Onsager's lower bound for No⁶⁺

The nobelium ion No⁶⁺ has 96 electrons and a fixed nucleus, with H = Σᵢ(−½∇ᵢ² − 102/rᵢ) + W (continuum, nonrelativistic, atomic units), where W sums 1/rᵢⱼ over 4560 pairs. Bound its lowest energy E by replacing W with a one-electron potential.

Bounds are rounded outwards (lower ones down, upper ones up). Gaps and percentages come from the printed numbers.

The Hartree–Fock determinant [Xe] 4f¹⁴ 5d¹⁰ 5f¹³ 6s² 6p³ ⁵F gives E ≤ −32780. Its repulsion, 11999, is a spherical Hartree energy of 12509 less X = 510 for exchange and self-interaction. Dropping W leaves hydrogenic shells with 2, 8, 18, 32 and 36 electrons, so E ≥ −102²(2/2 + 8/8 + 18/18 + 32/32 + 36/50) ≥ −49107.

Smear each electron into a unit cloud ∝ exp(−|x − xᵢ|²/s²). By Newton's theorem two clouds repel by at most 1/rᵢⱼ, and the 96 clouds minus any screening charge σ have positive Coulomb energy, a square that we drop. If σ is a sum of Gaussians with charges q and radii a,

W ≥ Σᵢu(rᵢ) − D,  u(r) = Σq erf(r/√(a² + s²))/r − 1/(√(2π)s),  D = ΣΣqq′/√(π(a² + a′²)).

The electrons are now independent, so E is at least the sum of the 96 lowest levels of −½∇² − 102/r + u, less D. One Gaussian, with q = 73.4, a = 0.2 and s = 0.052, makes u = 73.4 erf(r/√0.042704)/r − 1/(0.052√(2π)) and D = 73.4²/(0.2√(2π)) ≤ 10746.63. Sturm counts bound the levels from below, per electron: 1s² −4809.79, 2s² −919.57, 2p⁶ −916.16, 3s² −240.01, 3p⁶ −233.79, 3d¹⁰ −220.57, 4s² −74.57, 4p⁶ −69.36, 4d¹⁰ −58.14, 5s² −40.52, 4f¹⁴ −39.31, 5p⁶ −38.39, 5d¹⁰ −34.17, 5f¹⁴ −27.80, 6s² −27.47, 6p² −26.42, so E ≥ −23891.24 − 10746.63 ≥ −34638.

Mean radii run from 0.015 to 1.5, so let each electron take, at each r, the allowed s that makes u largest. Each row refits the parameters (the first four rows start from the later ones), and its gap is measured from −32780.

Gaussians in σ | total charge | allowed widths | E ≥ | gap | gap/X | seconds
1 | 73.4 | 0.052 | −34638 | 1858 | 3.64 | 0.7
5 | 96.2 | 0.041 | −33883 | 1103 | 2.16 | 0.7
5 | 96.2 | 0.024, 0.087 | −33487 | 707 | 1.39 | 1
6 | 96 | 0.019, 0.051, 0.16 | −33383 | 603 | 1.18 | 2
1 | 72.4 | all | −34309 | 1529 | 3.00 | 0.6
2 | 87.4 | all | −33430 | 650 | 1.27 | 0.6
3 | 93.7 | all | −33297 | 517 | 1.01 | 2
4 | 95.2 | all | −33279 | 499 | 0.978 | 2
5 | 95.1 | all | −33277 | 497 | 0.975 | 3
6 | 96 | all | −33276 | 496 | 0.973 | 3

Of the first row's gap, more Gaussians alone remove 41%, free widths alone 18%, and both 73%.

With the single width 0.041, (q, a) = (4.4, 0.046), (14.8, 0.086), (33.9, 0.22), (29.3, 0.57), (13.8, 1.2) gives D ≤ 11793.43 and, per electron, the lower bounds 1s² −4718.23, 2s² −858.82, 2p⁶ −847.28, 3s² −228.67, 3p⁶ −218.70, 3d¹⁰ −196.11, 4s² −68.36, 4p⁶ −63.07, 4d¹⁰ −52.03, 4f¹⁴ −35.62, 5s² −24.31, 5p⁶ −22.06, 5d¹⁰ −17.77, 6s² −13.39, 6p⁶ −12.70, 5f¹⁰ −12.53, so E ≥ −22089.50 − 11793.43 ≥ −33883.

The last row's (q, a) = (1.4, 0.013), (4.9, 0.036), (13.8, 0.088), (32.5, 0.22), (32.6, 0.57), (10.8, 1.1) gives D ≤ 12454.44 (the unrounded sum of self-energies near 60.1, 266, 863, 1915, 744, 42.3 and cross terms near 202, 245, 233, 90.3, 15.5, 803, 806, 316, 54.3, 2136, 880, 152, 1957, 353, 321). At a few radii, with one term for each Gaussian and the smeared electron's self-energy last, adding the terms as rounded:

r | best s | u(r) | screened charge 102 − ru
0.01 | 0.010 | 86 + 145 + 175 + 166 + 65 + 11 − 40 = 608 | 95.9
0.03 | 0.016 | 45 + 117 + 168 + 165 + 64 + 11 − 25 = 545 | 85.7
0.1 | 0.034 | 14.0 + 48.8 + 119.5 + 154.3 + 63.8 + 11.0 − 11.7 = 399.7 | 62.0
0.3 | 0.082 | 4.7 + 16.3 + 46.0 + 100.7 + 58.5 + 10.8 − 4.9 = 232.1 | 32.4
1 | 0.29 | 1.40 + 4.90 + 13.80 + 32.50 + 31.72 + 8.49 − 1.38 = 91.43 | 10.6
3 | 1.2 | 0.47 + 1.63 + 4.60 + 10.83 + 10.85 + 3.57 − 0.33 = 31.62 | 7.1

Its lowest levels, beside those of the bare nucleus:

subshell | electrons | −102²/2n² | level ≥ | running sum
1s | 2 | −5202 | −4609.96 | −9219.92
2s | 2 | −1301 | −824.27 | −10868.46
2p | 6 | −1301 | −802.48 | −15683.34
3s | 2 | −578 | −218.71 | −16120.76
3p | 6 | −578 | −207.34 | −17364.80
3d | 10 | −578 | −185.52 | −19220.00
4s | 2 | −325 | −60.84 | −19341.68
4p | 6 | −325 | −55.29 | −19673.42
4d | 10 | −325 | −44.71 | −20120.52
4f | 14 | −325 | −29.82 | −20538.00
5s | 2 | −208 | −15.95 | −20569.90
5p | 6 | −208 | −13.61 | −20651.56
5d | 10 | −208 | −9.38 | −20745.36
6s | 2 | −145 | −4.63 | −20754.62
5f | 14 | −208 | −4.18 | −20813.14
6p | 2 | −145 | −3.89 | −20820.92

So E ≥ −20820.92 − 12454.44 ≥ −33276, and the gap of 496 is 1.5% of the upper bound's size and 4.1% of the repulsion. Compared with the determinant, the lowest filling has 1 more in 5f, with 1 fewer in 6p. Deleting each Gaussian in turn, without refitting, costs 60, 355, 1344, 2920, 964 and 48.

Evaluating each step in the determinant splits the gap (uncertified):

source | first row | last row
smearing | 708 | 214
square: clouds about their spherical mean | 422 | 276
square: that mean minus σ | 616 | 2
the rest: orbital relaxation, mesh and rounding | 112 | 4

The hole energy, u minus the potential of σ, stands in for exchange. Per electron:

orbital | ⟨r⟩ | s there | exchange | hole energy | ratio
1s | 0.015 | 0.012 | −36.0 | −55.2 | 1.5
2s | 0.062 | 0.025 | −15.2 | −26.4 | 1.7
2p | 0.052 | 0.022 | −15.2 | −29.2 | 1.9
3s | 0.15 | 0.047 | −7.99 | −14.4 | 1.8
3p | 0.14 | 0.044 | −7.86 | −15.2 | 1.9
3d | 0.12 | 0.039 | −7.73 | −16.1 | 2.1
4s | 0.32 | 0.087 | −4.37 | −7.98 | 1.8
4p | 0.32 | 0.087 | −4.21 | −8.13 | 1.9
4d | 0.31 | 0.084 | −3.96 | −8.21 | 2.1
4f | 0.29 | 0.079 | −3.58 | −8.23 | 2.3
5s | 0.64 | 0.18 | −2.16 | −4.06 | 1.9
5p | 0.66 | 0.18 | −2.01 | −3.95 | 2.0
5d | 0.72 | 0.20 | −1.71 | −3.65 | 2.1
5f | 0.91 | 0.26 | −1.17 | −2.87 | 2.5
6s | 1.4 | 0.45 | −0.646 | −1.59 | 2.5
6p | 1.5 | 0.50 | −0.619 | −1.44 | 2.3

Summed over the determinant's electrons, hole energies overshoot exchange by 38, 106, 141, 138, 57 and 4.4 in shells n = 1, 2, 3, 4, 5 and 6. The gap is 135 times the 6p orbital's binding energy, 3.67, far too coarse for ionization energies.